Weighted Anderson clusters for the spin-(½, 1, 1, ½) Heisenberg chain of linked squares

Each cell n ∈ ℤ has spins aₙ, bₙ, cₙ and dₙ of lengths ½, 1, 1 and ½ (ħ = 1), and

H = Σₙ [aₙ·bₙ + aₙ·cₙ + bₙ·dₙ + cₙ·dₙ + dₙ·aₙ₊₁].

Bound the ground-state energy per cell, e, by sharing each coupling among its copies in a finite cluster, equally and then optimally.

Gaps and percentage ranges come from the printed, rounded bounds, and the ranges are rounded outwards (lower ends down, upper ends up).

If the translates of K add up to H, then e is at least K's lowest level. All bounds are verified and rounded outwards. On the consecutive sites a₁, b₁, c₁, d₁, a₂, b₂ (written a₁…b₂), equal shares give

K = (1/2) (a₁·b₁ + a₂·b₂) + a₁·c₁ + b₁·d₁ + c₁·d₁ + d₁·a₂.

The sectors of K begin at −3.337 for total spin ½ (13 multiplets), −3.234 for 3/2 (17), −2.676 for 5/2 (12), −0.895 for 7/2 (5) and 2.25 for 9/2 (1). So e ≥ −3.337.

The lowest multiplet has ⟨a₁·b₁⟩ = −0.58 and ⟨a₂·b₂⟩ = −0.94. To first order, moving part of a positive coupling to a copy with a higher mean raises the level. Optimizing and rounding gives

K = a₁·b₁ + a₁·c₁ + b₁·d₁ + c₁·d₁ + d₁·a₂.

The sectors of K begin at −3.233 for total spin ½, −3.233 for 3/2, −3.233 for 5/2, −1.017 for 7/2 and 2.25 for 9/2. The lowest is a root of 64λ³ + 272λ² + 204λ − 21. So e ≥ −3.233. These shares leave b₂ out altogether.

Matrix-product states of bond dimension χ give e ≤ −2.888 (χ = 2), −3.129 (χ = 4), −3.139 (χ = 8), −3.143 (χ = 16) and −3.144 (χ = 32 to 48). For 10 of the 22 clusters tried, picked by their results, the table has the lower bound with equal shares, that level's total spin, and the bound with optimized shares. A gap is the distance to −3.144 as a fraction of |e| ≈ 3.144.

cluster | spins | states | equal shares | total spin | gap | optimized | gap | time
a₁…a₂ | 5 | 72 | −3.233 | 3/2 | 2.8% | −3.233 | 2.8% | 0.01 s
d₁…a₃ | 6 | 144 | −3.182 | 2 | 1.2% | −3.182 | 1.2% | 0.02 s
a₁…b₂ | 6 | 216 | −3.337 | ½ | 6.1% | −3.233 | 2.8% | 0.04 s
c₁…d₂ | 6 | 216 | −3.337 | ½ | 6.1% | −3.233 | 2.8% | 0.04 s
b₁…c₂ | 6 | 324 | −3.200 | 0 | 1.8% | −3.200 | 1.8% | 0.01 s
a₁…c₂ | 7 | 648 | −3.196 | ½ | 1.7% | −3.182 | 1.2% | 0.04 s
b₁…a₃ | 8 | 1296 | −3.201 | 0 | 1.8% | −3.182 | 1.2% | 0.07 s
a₁…a₃ | 9 | 2592 | −3.202 | ½ | 1.8% | −3.172 | 0.89% | 0.1 s
b₁…c₃ | 10 | 11664 | −3.157 | 2 | 0.41% | −3.157 | 0.41% | 0.3 s
c₁…a₄ | 11 | 15552 | −3.255 | 1 | 3.5% | −3.168 | 0.76% | 1 s

So −3.157 ≤ e ≤ −3.144. The lower bound comes from the row b₁…c₃, whose shares are listed below. The cluster c₁…d₂, which cuts a₁·c₁, b₁·d₁ on the left and d₂·a₃ on the right, leaves an optimized gap of 0.089, which is 2.3 times the 0.038 of d₁…a₃, which cuts b₁·d₁, c₁·d₁ on the left and a₃·b₃, a₃·c₃ on the right.

On b₁…c₃, the rounded shares below, listed from left to right, prove e ≥ −3.157. At the optimum, some state of the lowest level gives all copies of a term one mean. The means are uncertified.

term | copies' means at equal shares | new shares | common mean at the optimum | trial state
aₙ·bₙ | −0.73, −0.74 | 0.59, 0.41 | −0.735 | −0.735
aₙ·cₙ | −0.73, −0.74 | 0.59, 0.41 | −0.735 | −0.735
bₙ·dₙ | −0.74, −0.73 | 0.41, 0.59 | −0.735 | −0.735
cₙ·dₙ | −0.74, −0.73 | 0.41, 0.59 | −0.735 | −0.735
dₙ·aₙ₊₁ | −0.21, −0.21 | 0.5, 0.5 | −0.214 | −0.204

The classical energy is −2.25, so fluctuations deepen it by 39.7 to 40.4%. Linear spin-wave theory gives −3.0888, above [−3.157, −3.144].

With coupling J on dₙ·aₙ₊₁, the cluster a₁…b₂ has these rounded best shares. The upper bounds use χ ≤ 16.

J | equal-share bound | shares of aₙ·bₙ | e ≥ | e ≤
0.25 | −3.189 | 1, 0 | −3.038 | −3.025
0.5 | −3.227 | 1, 0 | −3.089 | −3.057
1.5 | −3.493 | 1, 0 | −3.428 | −3.261
2 | −3.691 | 0.75, 0.25 | −3.658 | −3.408